Two unequal rooms joined by one door

The hard box 0 < x < 15, 0 < y < 10 has a thin hard wall at x = 8, open for 0 < y < 2. Bound the lowest levels of the continuum −∇².

Bounds, including those on the lowest level's shift, are rounded outwards (lower ones down, upper ones up). Gaps, percentages and the shift come from the printed numbers.

Without the wall, the first levels are 13π²/900 = 0.1426 and π²/36 = 0.2742. With the door shut, the first is 41π²/1600 = 0.2529086. At energy E, the mode sin qy with q = mπ/10 has κ = √(q² − E), and with unit value at the wall and zero at both ends, its slope drops there by D = κ(coth 8κ + coth 7κ).

Weinstein's method lowers the levels by relaxing ψ = 0 on the wall to the single condition ∫gψ dy = 0. Take g = 12 on (2, 2.25) and 5 on (2.25, 10), so that G = ∫g sin qy dy = [12 cos(2q) − 7 cos(9q/4) − 5 cos(10q)]/q. At E = 0.249:

m | κ | D | G | G²/D ≤
1 | 0.3876905i | −10.521 | 29.8745 | −84.82
2 | 0.3818 | 0.7690 | −3.799 | 18.77
3 | 0.7995 | 1.599 | 5.251 | 17.25
4 | 1.1533 | 2.307 | −6.407 | 17.80
5 | 1.4894 | 2.979 | −0.339 | 0.04
6 | 1.8177 | 3.635 | −6.117 | 10.30
7 | 2.142 | 4.284 | −0.156 | 0.01
8 | 2.463 | 4.926 | −2.767 | 1.56
9 | 2.783 | 5.566 | 2.734 | 1.35
10 | 3.1017 | 6.203 | 0.653 | 0.07

The later terms add at most 8.49, for a total of at most −9.18. A negative total means that the constraint removes the one level below E, so λ₁ ≥ 0.249. From above, let ψ solve −∇²ψ = Eψ in each room. Across the door it is piecewise linear, with 0 at the ends and 5 at 1 and 6 at 1.5. Its transform is F = [3 sin(q) + 14 sin(3q/2) − 12 sin(2q)]/q². At E = 0.2524:

m | κ | D | F | F²D ≤
1 | 0.392051i | −76.55 | 2.325 | −413.8
2 | 0.3773 | 0.7603 | 4.248 | 13.8
3 | 0.7974 | 1.595 | 5.451 | 47.4
4 | 1.152 | 2.304 | 5.772 | 76.8
5 | 1.4883 | 2.977 | 5.228 | 81.4
6 | 1.817 | 3.634 | 4.006 | 58.4
7 | 2.141 | 4.282 | 2.409 | 24.9
8 | 2.4625 | 4.925 | 0.783 | 3.1
9 | 2.7824 | 5.565 | −0.562 | 1.8
10 | 3.101 | 6.202 | −1.418 | 12.5

The later terms add at most 80.4, for a total of at most −13.3. This has the sign of ∫|∇ψ|² − Eψ², so λ₁ ≤ 0.2524. With several functions of each kind the sums become matrices, whose negative eigenvalues count the levels. The first row below starts afresh, with a constant g on each piece of wall and a single hat function in each door, and later rows subdivide these, most finely near the wall's tips.

functions g, ψ | λ₁ | λ₂ | λ₃ | λ₄ | λ₁'s gap/shift | time
1, 1 | 0.2488 to 0.2526 | 0.2945 to 0.2996 | 0.440 to 0.548 | 0.570 to 0.595 | 614% | 0.2 s
4, 3 | 0.25135 to 0.25234 | 0.2979 to 0.2993 | 0.5411 to 0.5468 | 0.5876 to 0.5932 | 160% | 0.1 s
8, 6 | 0.25219 to 0.25230 | 0.2990 to 0.2993 | 0.5458 to 0.5467 | 0.5921 to 0.5930 | 18% | 0.2 s
16, 13 | 0.252276 to 0.252289 | 0.2991 to 0.2993 | 0.5465 to 0.5466 | 0.5928 to 0.5930 | 2.1% | 0.3 s

The shift of λ₁ from the shut room is 0.000619 to 0.000633, and the table divides by the first. That is 0.6% of what removing the wall would give, with 20% of it open.